Bazley's bounds for two anyons with statistics parameter 1/3 in a trap, with van der Waals repulsion

Two anyons in a plane gain the phase exp(iπα), α = 1/3, on exchange, and their wavefunction vanishes at contact. They have H = ½(p₁² + p₂² + r₁² + r₂²) + V in oscillator units, with V = 800/r⁶ at distance r. E is the lowest level with relative angular momentum 2 + α and an unexcited centre of mass.

Bounds are rounded outwards (lower ones down, upper ones up). Gaps come from the printed numbers.

Write the state as f(r) times the free r^(7/3) exp(−r²/4). On f, H = 13/3 + K + V, and means ⟨…⟩ have the weight r^(17/3) exp(−r²/2). Here Krᵏ = k rᵏ − k(k + 14/3) rᵏ⁻², so Kr² = −40/3 + 2r². ⟨Krᵏ⟩ = 0 gives ⟨r⁻⁶⟩ = 27/224, ⟨r⁻⁴⟩ = 9/112, ⟨r⁻²⟩ = 3/14, ⟨r²⟩ = 20/3, ⟨r⁴⟩ = 520/9, ⟨r⁶⟩ = 16640/27, ⟨r⁸⟩ = 632320/81 and ⟨r¹⁰⟩ = 27822080/243.

K has eigenfunctions f₀ = 1 and f₁ = 1 − (3/20)r², at 0 and 2, and ⟨f₁²⟩ = ⟨1 − (3/10)r² + (9/400)r⁴⟩ = 1 − 2 + 13/10 = 3/10. If P projects on the first n, Schwarz's inequality gives Bazley's V ≥ P(PV⁻¹P)⁻¹P. K plus this smaller operator is an n × n matrix with all other levels untouched, so its levels are lower bounds. V⁻¹ = r⁶/800 needs
⟨f₀|r⁶|f₀⟩ = ⟨r⁶⟩ = 16640/27
⟨f₀|r⁶|f₁⟩ = ⟨r⁶ − (3/20)r⁸⟩ = 16640/27 − 31616/27 = −1664/3
⟨f₁|r⁶|f₁⟩ = ⟨r⁶ − (3/10)r⁸ + (9/400)r¹⁰⟩ = 16640/27 − 63232/27 + 347776/135 = 38272/45.
Normalized, V⁻¹ ≈ [[0.7704, −1.266], [−1.266, 3.544]], which is inverted before rounding.
n = 1 gives the level 800/(16640/27) ≈ 1.298 < 2, so E − 13/3 ≥ 1.298.
For n = 2, inverting and adding K gives [[3.1427, 1.1226], [1.1226, 2.6832]], with lowest eigenvalue 2.91295 − √(0.22975² + 1.1226²) ≈ 1.767 < 4, so E − 13/3 ≥ 1.767.

From above, ⟨1/r⁶ − (3/20)/r⁴⟩ = 27/224 − 27/2240 = 243/2240 and ⟨1/r⁶ − (3/10)/r⁴ + (9/400)/r²⟩ = 27/224 − 27/1120 + 27/5600 = 81/800 give the Ritz matrix [[96.429, 158.448], [158.448, 272.000]], with lowest eigenvalue 184.2145 − √(87.7855² + 158.448²) ≈ 3.073. Here are the bounds on E − 13/3, with gaps relative to V's shift of this level, about 1.85.
n | lower | upper | gap
1 | 1.298 | 96.429 | 5142%
2 | 1.767 | 3.073 | 71%
4 | 1.796 | 1.866 | 3.8%
8 | 1.8455 | 1.8524 | 0.37%
16 | 1.84692 | 1.84744 | 0.028%
32 | 1.847165 | 1.847179 | 0.00076%
Inner projections and Rayleigh–Ritz on 24 powers of r, odd ones included (0.24 s), give 1.84717221 ≤ E − 13/3 ≤ 1.84717276. Altogether 6.18050554 ≤ E ≤ 6.18050610.